How much frustration a ferromagnet on the bilayer J₁–J₂ square lattice survives, J = (−0.25, J₂, −1)

Spins 1/2 sit on the infinite bilayer J₁–J₂ square lattice. Its 2D cell has two sites (A1, A2), and A1(1,0) is A1 shifted by (1,0) cells. Each cell's nine bonds form three symmetry classes:
class 1, J₁ = −0.25: A1–A1(1,0), A1–A1(0,1), A2–A2(1,0), A2–A2(0,1) (in a layer, making separate nets)
class 2, J₂ > 0: A1–A1(1,1), A1–A1(1,−1), A2–A2(1,1), A2–A2(1,−1) (in a layer, making separate nets)
class 3, J₃ = −1: A1–A2 (rungs, making dimers)
H = Σ J Sᵢ·Sⱼ counts each bond once, with ħ = 1. Bound J₂*, the largest J₂ at which the fully polarized state is a ground state.

Bounds are rounded outwards (lower ones down, upper ones up). Gaps and percentages come from the printed bounds.

Let p₁, p₂, p₃ average the singlet projector Π = 1/4 − S·S by class. A cell's energy exceeds the polarized state's by p₁ − 4J₂p₂ + p₃. Three spins obey aΠ₁₂ + bΠ₂₃ ≥ Π₁₃/(1/a + 1/b) for a, b > 0, like conductances in series. The path A1–A1(1,0)–A1(1,1) spans a class-2 bond. Sharing each ferromagnetic coupling among that path's symmetry copies gives 1/8 to each of its two class-1 bonds. So J₂* ≥ 1/(2 × 8) = 1/16.

To test magnons of long wavelength, tilt the spins by small angles proportional to u = 0, 0 on A1, A2, growing by 1 and 0 per cell along the axes. A bond's Π is then proportional to (Δu)², and by class Σ(Δu)² is 2 × 1² = 2, 4 × 1² = 4 and 0. So J₂* ≤ (0.25 × 2)/4 = 1/8 = 0.125.

Each of these optimized states lies below the polarized one for J₂ over its entry, by interval arithmetic.
state | J₂* ≤
two magnons over 3000 nearby relative positions, with Bloch phases (0°, 0°) per cell | 0.117
three magnons over 9000 nearby relative positions, with Bloch phases (0°, 0°) per cell | 0.120
four magnons over 12000 nearby relative positions, with Bloch phases (0°, 0°) per cell | 0.123
four unentangled spins, repeated by (1,0) (0,2), with p₂ = 0.50 | 0.126
one 16-site cluster, repeated by (3,−2) (1,2), with p₂ = 0.51 | 0.116
one 16-site cluster joined by four 4-site gates, repeated by (2,2) (2,−2), with p₂ = 0.52 | 0.113

Spread the coefficients of p₁ − 4J₂p₂ + p₃ over a cluster to make an operator W, perhaps with added terms whose weights cancel over equivalent places. If W ≥ 0, then summing its symmetry copies shows that no state lies below the polarized one, so J₂* ≥ J₂. Here are six of 47 clusters tried with tuned weights, each the best trade-off of bound and simplicity in its size range, except III, picked as a weaker contrast:
I, a tetrahedron with one of its 16 neighbours: A1, A1(1,0), A1(0,−1), A1(1,−1), A2(0,−1)
II, A1 with seven of its nine neighbours: A1, A1(−1,0), A1(1,0), A1(0,1), A1(0,−1), A1(−1,1), A1(−1,−1), A2
III, a class-3 bond with eight of its 16 neighbours: A1, A2, A1(1,0), A1(−1,0), A1(0,1), A1(0,−1), A2(1,0), A2(−1,0), A2(0,1), A2(0,−1)
IV, a triangle with eight of its 15 neighbours: A1, A1(1,0), A1(0,−1), A2, A1(−1,1), A1(−1,0), A1(0,1), A1(1,1), A1(−1,−1), A2(1,0), A2(0,−1)
V, a class-3 bond with eleven of its 16 neighbours: A1, A2, A1(−1,0), A1(0,1), A1(0,−1), A1(1,0), A1(−1,1), A1(−1,−1), A2(−1,0), A2(0,1), A2(0,−1), A1(1,1), A1(1,−1)
VI, A1 with its nine neighbours and four further sites: A1, A2, A1(1,0), A1(−1,0), A1(0,1), A1(0,−1), A1(1,1), A1(1,−1), A1(−1,1), A1(−1,−1), A2(1,0), A2(−1,0), A2(0,1), A2(0,−1)
The table has the best J₂ at which a search by Newton's method certified each, to 0.001, with the number of free weights in brackets.
cluster | sites | equal weights | tuned weights | added pair terms | added four-site terms | gap relative to 0.113 | seconds
I | 5 | 0.070 | 0.075 (2) | none free | none free | 34% | 0.2
II | 8 | 0.061 | 0.082 (6) | 0.083 (11) | 0.083 (64) | 27% | 0.8
III | 10 | 0.062 | 0.062 (1) | none free | none free | 45% | 2
IV | 11 | 0.077 | 0.089 (11) | 0.091 (21) | not run | 19% | 4
V | 13 | 0.085 | 0.093 (14) | 0.094 (36) | not run | 17% | 25
VI | 14 | 0.086 | 0.094 (5) | 0.095 (10) | not run | 16% | 13

At J₂ = 0.094, number the sites of VI from 1 to 14 and share out these weights evenly:
Π, class 1, total 1: 0.52 over 1–3, 1–4, 1–5, 1–6; 0.07 over 2–11, 2–12, 2–13, 2–14; 0.41 over 3–7, 3–8, 4–9, 4–10, 5–7, 5–9, 6–8, 6–10
Π, class 2, total −0.376: −0.17 over 1–7, 1–8, 1–9, 1–10; −0.166 over 3–5, 3–6, 4–5, 4–6; −0.04 over 11–13, 11–14, 12–13, 12–14
Π, class 3, total 1: 0.36 over 1–2; 0.64 over 3–11, 4–12, 5–13, 6–14
Interval Cholesky factorization proves W ≥ 0.0013 outside the polarized multiplet, where it vanishes, so J₂* ≥ 0.094.

The best lower bound is the table's entry for VI with added pair terms, whose certificate isn't printed. So 0.095 ≤ J₂* ≤ 0.113. Cluster VI closes 64% of the distance from 0.0625 to 0.113. The softest single magnon found would put the threshold at 0.125, which the state of one 16-site cluster joined by four 4-site gates proves too high by at least 0.012.